A Delsarte–Yudin test of the axes through an extended cyclic code of length 22 and dimension 6 over GF(2) as a ground state of −ln r on ℝP²¹

N = 32 undirected axes in ℝ²² act as classical particles. Two at an angle θ have the distance r = sin θ. The energy E sums −ln r over all 496 pairs, and E₀ is its minimum. The candidate is the axes through the sequences of length 21 over GF(2) that obey the linear recurrence with characteristic polynomial z⁶ + z⁵ + z² + 1, each followed by its sum, with each symbol replaced by ±1 and the whole vector normalized.

Bounds are rounded outwards (lower ones down, upper ones up). Unlike other decimals, differences from a bound (also as percentages) use its printed value.

Words that differ in w places have the inner product 1 − (1/11)w. The code is linear, and listing it gives each word's partners as 3 at w = 8, 28 at w = 10, 28 at w = 12, 3 at w = 14, 1 at w = 22. Opposite points share an axis, so the counts at ± each inner product are added and halved.

With t = cos²θ, a pair has f(t) = −½ ln(1 − t). The zonal polynomials of ℝP²¹ are P₁ = (22t − 1)/21, P₂ = (208t² − 48t + 1)/161, P₃ = (1456t³ − 728t² + 78t − 1)/805, … Decimals are calculated from unrounded values, and then rounded.
t | partners n | f | P₁ | P₂ | P₃
1/121 | 28 | 0.004149401 | −3/77 | 9041/2357201 | −0.00050220
9/121 | 3 | 0.03864584 | 1/33 | −2969/336743 | 0.0017058
So E/N = ½ Σ n f = 0.1160604. The candidate's structure factors S_k = 1 + Σ n P_k are S₁ = 0, S₂ = 364000/336743, S₃ = 0.99106, so it's a 1-design. Any configuration's S_k are sums of squares, and for h = Σ c_k P_k,
2E/N = 32c₀ − h(1) + Σ n (f − h) + Σ_(k≥1) c_k S_k.
A bound needs h ≤ f and c₁, c₂, … ≥ 0.

Interpolating f at its own 1/121, 1/121, 9/121, 9/121 gives Newton coefficients 0.004149401, 0.5041667, 0.2660778, 0.1894309, and h = 0.02434882 + 0.5432818 P₁ + 0.2659382 P₂ + 0.1047335 P₃. It proves E₀/N ≥ −0.0796, and misses the candidate by (c₂S₂ + c₃S₃)/2 ≈ 0.196.

With S₁ = 0 the 31 partners have the mean t = 5/341, so Jensen's inequality suggests a tangent nearby. At t = 1/68, f = 0.007407543 and f′ = 0.5074627, so the tangent is h = 0.02301134 + 0.4843962 P₁. The slack f − h = (t − 1/68)² f⁽²⁾(ξ)/2 is nonnegative, like every derivative of f. Hence E₀/N ≥ (32c₀ − h(1))/2 ≈ (32 × 0.02301134 − 0.5074075)/2, and
0.11447 ≤ E₀/N ≤ 0.11607.

These bounds differ by 0.00160, which is 0.61% of the 0.262 saved over random positions. Of the slack, 9.4% comes from t = 1/121 and 90.6% from t = 9/121. The candidate is not a ground state: numerical descent reaches a verified E/N ≤ 0.11461, which is below the candidate's E/N by 0.00145, or 91% of the gap. So 0.11447 ≤ E₀/N ≤ 0.11461.